An electron and a repulsive charge in a disc with a magnetic field: hypervirial bounds

In effective atomic units, H = ½(−i∇ + A)² + 1/r acts in the 2D continuum region r < 1, with ψ = 0 at r = 1. The vector potential A_φ = r describes a uniform field B = 2. States go as e^(imφ). Use moments of the density to locate E, the lowest level with m = 1, and its force on the wall at r = R = 1, meaning −∂E/∂R at fixed potential. Levels are counted within that sector.

Bounds, including intermediate ones, are rounded outwards (lower ones down, upper ones up), and the e at which the search starts is rounded down. Gaps come from the printed numbers.

Here ½(m/r + A_φ)² = 0.5/r² + 1 + ½r². With r = x and e = 2E, u = √r × (radial function) obeys −u″ + Qu = eu, where Q = (3/4)/x² + 2/x + 2 + x². Let ∫u² dx = 1 and w = u′(1)². For g(0) = 0, the commutator with g∂ + ∂g gives ⟨Dg⟩ = g(1)w, where Dg = ½g‴ + 2(e − Q)g′ − Q′g. So
  g = x: w = 2e − 2⟨1/x⟩ − 4 − 4⟨x²⟩
  g = x²: w = 4e⟨x⟩ − (3/2)⟨1/x⟩ − 6 − 8⟨x⟩ − 6⟨x³⟩
  g = x³: w = 6e⟨x²⟩ − 10⟨x⟩ − 12⟨x²⟩ − 8⟨x⁴⟩
  g = x⁴: w = 8e⟨x³⟩ + (15/2)⟨x⟩ − 14⟨x²⟩ − 16⟨x³⟩ − 10⟨x⁵⟩
  g = x⁵: w = 10e⟨x⁴⟩ + 24⟨x²⟩ − 18⟨x³⟩ − 20⟨x⁴⟩ − 12⟨x⁶⟩
  g = x⁶: w = 12e⟨x⁵⟩ + (105/2)⟨x³⟩ − 22⟨x⁴⟩ − 24⟨x⁵⟩ − 14⟨x⁷⟩
  g = x⁷: w = 14e⟨x⁶⟩ + 96⟨x⁴⟩ − 26⟨x⁵⟩ − 28⟨x⁶⟩ − 16⟨x⁸⟩
  g = x⁸: w = 16e⟨x⁷⟩ + (315/2)⟨x⁵⟩ − 30⟨x⁶⟩ − 32⟨x⁷⟩ − 18⟨x⁹⟩
If Dg > 0 inside and g(1) ≤ 0, the two sides have opposite signs, so no level has that e. Dg is linear in e, so checking two energies excludes all between. The windows below are placed knowing the levels, from local-energy bounds.

Since 1/r + 1 + ½r² ≥ 2.5, and the lowest level without it is at least 7.34, E ≥ 9.840. The search therefore starts at e = 19.

g = 5x − 30x² + 168x³ − 546x⁴ + 817x⁵ − 554x⁶ + 140x⁷ has g(1) = 0 and
  x·Dg = e(10x − 120x² + 1008x³ − 4368x⁴ + 8170x⁵ − 6648x⁶ + 1960x⁷) + 35 + 160x − 5535x² + 25216x³ − 34875x⁴ + 7944x⁵ + 15116x⁶ − 13724x⁷ + 7756x⁸ − 2240x⁹.
At e = 19 that is 35 + 350x − 7815x² + 44368x³ − 117867x⁴ + 163174x⁵ − 111196x⁶ + 23516x⁷ + 7756x⁸ − 2240x⁹, which stays above 0.4 on 0 < x < 1, coming closest near x = 0.27.
At e = 20 that is 35 + 360x − 7935x² + 45376x³ − 122235x⁴ + 171344x⁵ − 117844x⁶ + 25476x⁷ + 7756x⁸ − 2240x⁹, which stays above 0.27 on 0 < x < 1, coming closest near x = 0.28.
This excludes 19 ≤ e ≤ 20.

g = 4x − 6x² + 40x³ − 77x⁴ − 192x⁵ + 604x⁶ − 523x⁷ + 150x⁸ has g(1) = 0 and
  x·Dg = e(8x − 24x² + 240x³ − 616x⁴ − 1920x⁵ + 7248x⁶ − 7322x⁷ + 2400x⁸) + 1 + 20x − (1859/2)x² − 4026x³ + 36434x⁴ − 59976x⁵ + 23497x⁶ + 12448x⁷ − 13256x⁸ + 8368x⁹ − 2700x¹⁰.
At e = 20 that is 1 + 180x − (2819/2)x² + 774x³ + 24114x⁴ − 98376x⁵ + 168457x⁶ − 133992x⁷ + 34744x⁸ + 8368x⁹ − 2700x¹⁰, which stays above 0.9 on 0 < x < 1, coming closest near x = 0.
At e = 20.5 that is 1 + 184x − (2843/2)x² + 894x³ + 23806x⁴ − 99336x⁵ + 172081x⁶ − 137653x⁷ + 35944x⁸ + 8368x⁹ − 2700x¹⁰, which stays above 0.21 on 0 < x < 1, coming closest near x = 0.55.
This excludes 20 ≤ e ≤ 20.5.

g = 2x − 5x² − 89x³ + 272x⁴ − 692x⁶ + 755x⁷ − 243x⁸ has g(1) = 0 and
  x·Dg = e(4x − 20x² − 534x³ + 2176x⁴ − 8304x⁶ + 10570x⁷ − 3888x⁸) + 7/2 + 22x + 2970x² − 2748x³ − 40652x⁴ + 88416x⁵ − (88029/2)x⁶ − 13850x⁷ + 17464x⁸ − 12080x⁹ + 4374x¹⁰.
At e = 30 that is 7/2 + 142x + 2370x² − 18768x³ + 24628x⁴ + 88416x⁵ − (586269/2)x⁶ + 303250x⁷ − 99176x⁸ − 12080x⁹ + 4374x¹⁰, which stays above 2.4 on 0 < x < 1, coming closest near x = 0.42.
At e = 37 that is 7/2 + 170x + 2230x² − 22506x³ + 39860x⁴ + 88416x⁵ − (702525/2)x⁶ + 377240x⁷ − 126392x⁸ − 12080x⁹ + 4374x¹⁰, which stays above 1.1 on 0 < x < 1, coming closest near x = 0.34.
This excludes 30 ≤ e ≤ 37.

Local-energy bounds show that the lowest level is the only one between e = 20.5 and 30, with the next Δ ≈ 35.7 higher. For each degree of g, linear programs extend chains of excluded windows inwards from those two values until the steps become small, each aimed part of the way to the known level and checked exactly. On what is left, any g with g(1) = 1 puts w between the extremes of Dg.
degree | new windows | e ≥ | e ≤ | gap/Δ | w ≥ | w ≤ | seconds
4 | 0 | 20.5 | 30.0 | 0.27 | 30 | 51 | 0.06
6 | 0 | 20.5 | 30.0 | 0.27 | 31 | 51 | 0.08
8 | 11 | 20.78 | 21.44 | 0.018 | 32.2 | 33.5 | 0.3
10 | 15 | 21.043 | 21.070 | 7.6e-4 | 32.719 | 32.779 | 0.4
12 | 11 | 21.0542 | 21.0616 | 2.1e-4 | 32.744 | 32.765 | 0.5
14 | 13 | 21.0563 | 21.0606 | 1.2e-4 | 32.750 | 32.763 | 0.7
16 | 8 | 21.0585 | 21.0604 | 5.3e-5 | 32.7566 | 32.7618 | 0.6
The best of these give 10.52925 ≤ E ≤ 10.53020, and the force w/(2R³) = w/2 lies between 16.3783 and 16.3809.

The eigenfunction has e ≈ 21.06, ⟨1/x⟩ ≈ 1.986, ⟨x⟩ ≈ 0.5653 and ⟨x²⟩ ≈ 0.3467 (uncertified), so the first relation reads w ≈ 42.12 − 3.97 − 4.00 − 1.39 ≈ 32.8.